Exactly solvable pieces for the SU(3) Heisenberg model on a bond-depleted square lattice, J = (1, 1, 2/3)

SU(3) spins, each with three colours, sit on an infinite square lattice with 1/8 of its bonds removed. Its 2D cell has four sites (A1, A2, B1, B2), and A2(1,0) is A2 shifted by (1,0) cells. Each cell's seven bonds form three symmetry classes:
class 1, J₁ = 1: A1–A2, A1–A2(1,0) (making chains)
class 2, J₂ = 1: B1–B2 (making dimers)
class 3, J₃ = 2/3: A1–B1(1,1), A1–B2, A2–B1, A2–B2(0,1) (making chains)
H = Σ J Pᵢⱼ counts each bond once, and Pᵢⱼ swaps two sites' colours. Bound the ground-state energy per site, e.

Decimal bounds are rounded outwards (lower ones down, upper ones up). Gaps and percentages come from the printed numbers.

Let pₖ be the mean of ⟨P⟩ over class k. The classes have 1/2, 1/4 and 1 bonds per site, so e = (1/2)p₁ + (1/4)p₂ + (2/3)p₃. An operator inequality on a small piece, averaged over its symmetry copies, constrains p₁, p₂ and p₃ in any state. Minimizing e under such constraints gives a lower bound. A piece's sites are numbered as listed. The sum C of all swaps within a set equals Σ (column − row) over the boxes of its Young diagram, which has at most three rows, and subsets' diagrams combine by the Littlewood–Richardson rule. Diagrams are given by row lengths, in the order of the C terms.

Single bonds allow −1 ≤ p₁, p₂, p₃ ≤ 1, so e ≥ −17/12, with the optimum p = (−1, −1, −1).

Stars.
(a) On the three-arm star {B1, A2, B2, A1(−1,−1)}, P₁₂+P₁₃+P₁₄ = C(1…4) − C(2…4) has minimum −2, at [2,1,1] [2,1] (C = −2, 0), and next −1, at [3,1] [3] (C = 2, 3). Its bonds 1–3 (class 2) and 1–2, 1–4 (class 3) give p₂ + 2p₃ ≥ −2, which the last optimum's −3 violates.
(b) On the four-arm star {A1, A2, B2, A2(1,0), B1(1,1)}, P₁₂+P₁₃+P₁₄+P₁₅ = C(1…5) − C(2…5) has minimum −2, at [2,2,1] [2,2] (C = −2, 0) and [3,1,1] [3,1] (C = 0, 2), and next −1, at [4,1] [4] (C = 5, 6). Its bonds 1–2, 1–4 (class 1) and 1–3, 1–5 (class 3) give 2p₁ + 2p₃ ≥ −2, which the last optimum's −4 violates.
By p₂ ≥ −1, (a) and (b), e = (1/6)p₂ + (1/12)(p₂ + 2p₃) + (1/4)(2p₁ + 2p₃) ≥ −1/6 − 1/6 − 1/2 = −5/6, now at p = (−1/2, −1, −1/2).

Complete multipartite pieces.
(c) On the square {A1, B1, A2, B2} (opposite corners first), P₁₃+P₁₄+P₂₃+P₂₄ = C(1…4) − C(3,4) − C(1,2) has minimum −2, at [2,1,1] [2] [1,1] (C = −2, 1, −1) and [2,2] [2] [2] (C = 0, 1, 1), up to swapping like groups of sites, and next 0, for example at [2,1,1] [1,1] [1,1] (C = −2, −1, −1). Its bonds 1–3 (class 1), 2–4 (class 2) and 1–4, 2–3 (class 3) give p₁ + p₂ + 2p₃ ≥ −2, which the last optimum's −5/2 violates.
By p₂ ≥ −1, (b) and (c), e = (1/12)p₂ + (1/6)(2p₁ + 2p₃) + (1/6)(p₁ + p₂ + 2p₃) ≥ −1/12 − 1/3 − 1/3 = −3/4, now at p = (−1, −1, 0).

Trial states give upper bounds.
A group of n sites, antisymmetrized in n colours, has P = −1 inside. Between groups of n and m sites with s colours in common, ⟨P⟩ = s/(nm).
Colour {A1, A2} with 1,2, {B1, B2} with 1,3, {A1(0,1), A2(0,1)} with 2,3 and {B1(0,1), B2(0,1)} with 1,3, and repeat by (1,1) and (1,−1). Then p₁ = (2 × (−1) + 2 × 1/4)/4 = −3/8, p₂ = −1 and p₃ = 1/4, so e ≤ −13/48 < −0.2708.
Colour {A1, A2, A1(−1,0)} with 1,2,3, {B1, B2, A2(0,−1)} with 1,2,3 and {B1(0,1), B2(0,1)} with 1,2, and repeat by (1,1) and (1,−1). Then p₁ = (2 × (−1) + 2 × 1/3)/4 = −1/3, p₂ = −1 and p₃ = (−1 + 7 × 1/3)/8 = 1/6, so e ≤ −11/36 < −0.3055.
Random colours have e = 17/36, and the second state gains 7/9 on that.

Each row keeps the pieces above it, except in the last column. Gaps run from the exact fractions above to the −11/36 of the second state, relative to that gain.
pieces added | inequalities kept for these pieces (the strongest for each left side) | e ≥ | gap | e ≥ from these and single bonds
single bonds | 6 | −1.4167 | 143% | −1.4167
stars | 7 | −0.8334 | 68% | −0.8334
complete multipartite pieces | 1 | −0.7500 | 57% | −0.9167
The last column also rests on:
  for complete multipartite pieces, e = (1/4)p₁ + (1/6)p₃ + (1/4)(p₁ + p₂ + 2p₃) ≥ −1/4 − 1/6 − 1/2 = −11/12
Of the inequalities kept in all rows together, five aren't printed above, as no bound in the table needs them.

So −0.7500 ≤ e ≤ −0.3055. The second state leaves slack 0 in p₂ ≥ −1, 5/3 in (b) and 1 in (c). Multiplied by 1/12, 1/6 and 1/6, that is 0%, 62.5% and 37.5% of the gap of 4/9. With e ≤ −11/36, the inequalities above force p₁ ≤ 0.723; p₃ ≤ 0.667.

With unweighted pieces alone, the bound depends on the number of colours as follows:
colours | inequalities that decide | e ≥
2 | p₂ + p₃ ≥ −1 (two-arm star); 2p₁ + p₃ ≥ −1 (three-arm star); p₂ + 2p₃ ≥ −1 (three-arm star) | −1/2
3 | p₂ ≥ −1 (bond); 2p₁ + 2p₃ ≥ −2 (four-arm star); p₁ + p₂ + 2p₃ ≥ −2 (square) | −3/4
4 | p₂ ≥ −1 (bond); p₃ ≥ −1 (bond); 2p₁ + 2p₃ ≥ −3 (four-arm star) | −7/6
5, 6 or 8 | p₁ ≥ −1 (bond); p₂ ≥ −1 (bond); p₃ ≥ −1 (bond) | −17/12